Order of two Bloch levels at Γ in a rhombohedral lattice with space group R3m

A particle in the infinite continuum has H = −∇² + V, with

V = 0.1 C₁ − 0.2 C₂ + 0.1 C₃
C₁ = cos(x + z) + cos(y − z) + cos(x − y − z)
C₂ = sin(x + z) − sin(y − z) − sin(x − y − z)
C₃ = cos(x − 2z) + cos(y + 2z) + cos(x − y + 2z)

The coordinates are the phases bᵢ·r of the conventional cell's reciprocal basis, so ∇² = ∂x² + ∂x∂y + ∂y² + 0.75∂z², with energies in units of ħ²b₁²/2m. Reciprocal vectors G = (h, j, l) have integer entries with j + l − h divisible by 3, and |G|² = h² + hj + j² + 0.75l².

At Bloch vector k = (0, 0, 0), sector A is odd under (x, y, z) → (−x + y, y, z) and (x, x − y, z). Sector B is even under (−x + y, y, z) and (−x + y, −x, z). Bound their lowest levels, E_A and E_B, and Δ = E_B − E_A.

Bounds and percentage ranges are rounded outwards (lower limits down, upper ones up), and each term in a sum's upper bound is rounded up. Percentages, and bounds on Δ for this V, come from the printed numbers.

Term by term V ≥ −(0.1×3 + 0.2×3 + 0.1×3) = −1.2, and subdividing the cell proves V ≥ v = −0.925.

Sector A has symmetrized waves of kinetic energy 3, 7.75, 7.75, …, of which four are needed.

function | kinetic energy t | mean square
f₁ = sin(2x − y) − sin(x − 2y) − sin(x + y) | 3 | 3/2
f₂ = cos(3x − 2y − z) − cos(3x − y + z) − cos(2x − 3y − z) + cos(2x + y + z) + cos(x − 3y + z) − cos(x + 2y − z) | 7.75 | 3
f₃ = sin(3x − 2y − z) + sin(3x − y + z) − sin(2x − 3y − z) − sin(2x + y + z) − sin(x − 3y + z) − sin(x + 2y − z) | 7.75 | 3
f₄ = sin(3x − 2y + 2z) + sin(3x − y − 2z) − sin(2x − 3y + 2z) − sin(2x + y − 2z) − sin(x − 3y − 2z) − sin(x + 2y + 2z) | 10 | 3

C₁f₁ = (1/2) f₃
C₂f₁ = (1/2) f₂
C₃f₁ = (1/2) f₄
Vf₁ = −0.1 f₂ + 0.05 f₃ + 0.05 f₄

So f₁ has energy θ = 3, and squared couplings (after normalization) w₂ = 0.1²×2 = 0.02, w₃ = 0.05²×2 = 0.005 and w₄ = 0.05²×2 = 0.005. Orthogonal to f₁, H ≥ t + v ≥ 7.75 − 0.925 = 6.825. By the Schur complement, any E below 6.825 with Σ w/(t + v − E) ≤ θ − E is a lower bound. At E = 2.9926 the sum is 0.025/3.8324 + 0.005/6.0824 ≤ 0.00653 + 0.00083 = 0.00736, and θ − E = 0.0074, so E_A ≥ 2.9926. Temple's inequality, with variance Σw = 0.03 and the second level at least 6.825, gives 3 − 0.03/3.825 ≥ 2.9921. V averages −0.05 in f₂, so f₁ + u f₂ has energy (3 − 0.4 u + 15.4 u²)/(1 + 2 u²), and u = 0.021 gives E_A ≤ 2.9958.

Sector B starts at t = 0, 1.75, 1.75, …, of which four are needed.

function | t | mean square
g₁ = 1 | 0 | 1
g₂ = cos(x + z) + cos(y − z) + cos(x − y − z) | 1.75 | 3/2
g₃ = sin(x + z) − sin(y − z) − sin(x − y − z) | 1.75 | 3/2
g₄ = cos(x − 2z) + cos(y + 2z) + cos(x − y + 2z) | 4 | 3/2

C₁g₁ = g₂
C₂g₁ = g₃
C₃g₁ = g₄
Vg₁ = 0.1 g₂ − 0.2 g₃ + 0.1 g₄

Here θ = 0, and w₂ = 0.1²×(3/2) = 0.015, w₃ = 0.2²×(3/2) = 0.06 and w₄ = 0.1²×(3/2) = 0.015. E must stay below 1.75 − 0.925 = 0.825. At E = −0.088 the sum is 0.075/0.913 + 0.015/3.163 ≤ 0.0822 + 0.0048 = 0.0870, and θ − E = 0.088, so E_B ≥ −0.088. Temple's inequality, with variance Σw = 0.09, gives 0 − 0.09/0.825 ≥ −0.110. V averages −0.1 in g₃, so g₁ + u g₃ has energy (−0.6 u + 2.475 u²)/(1 + 1.5 u²), and u = 0.12 gives E_B ≤ −0.035.

So far −3.0838 ≤ Δ ≤ −3.0276, which already puts B lower. Now let P project on a sector's n functions of least kinetic energy, listed above or not. Ritz's upper bound ignores the rest. Schur's lower bound keeps the couplings to them, but lowers V to −0.925 among them. Aronszajn's lowers W = V + 0.925 ≥ 0 to WP(PWP)⁻¹PW, and also bounds the second level, which Temple's inequality needs.

sector | n | Ritz (upper) | Schur | Aronszajn | Temple | (upper − best lower)/splitting | time
A | 1 | 3.0000 | 2.9926 | 2.9927 | 2.9921 | 0.24% | 4 ms
A | 3 | 2.99471 | 2.99382 | 2.99383 | 2.99356 | 0.029% | 4 ms
A | 7 | 2.9939469 | 2.9939397 | 2.9939397 | 2.9939324 | 0.00024% | 6 ms
B | 1 | 0.000 | −0.087 | −0.081 | −0.110 | 2.7% | 7 ms
B | 3 | −0.0433 | −0.0510 | −0.0506 | −0.0576 | 0.24% | 5 ms
B | 8 | −0.04918 | −0.04936 | −0.04935 | −0.04985 | 0.0056% | 6 ms
B | 18 | −0.0493287 | −0.0493310 | −0.0493310 | −0.0493452 | 7.6×10⁻⁵% | 7 ms

Hence −3.0432779 ≤ Δ ≤ −3.0432684, and B is lower. Among all the levels at this k (uncertified), E_B is band 1.

First-order perturbation theory gives Δ = −3. Second order gives 3 − 0.025/4.75 − 0.005/7 ≈ 2.9940226 for A, which is provably too high, by 0.0024% to 0.0028% of |Δ|. For B it gives 0 − 0.075/1.75 − 0.015/4 ≈ −0.0466071, which is provably too high, by 0.089% to 0.090% of |Δ|.

With λV in place of V, the two unrounded second-order sums predict Δ ≈ −3 − 0.04063 λ².

λ | predicted | certified Δ
−1 | −3.04 | [−3.04, −3.03]
0.25 | −3.00 | [−3.01, −3.00]
0.5 | −3.01 | [−3.02, −3.01]
1 | −3.04 | [−3.05, −3.04]
2 | −3.16 | [−3.19, −3.18]
4 | −3.65 | [−3.75, −3.74]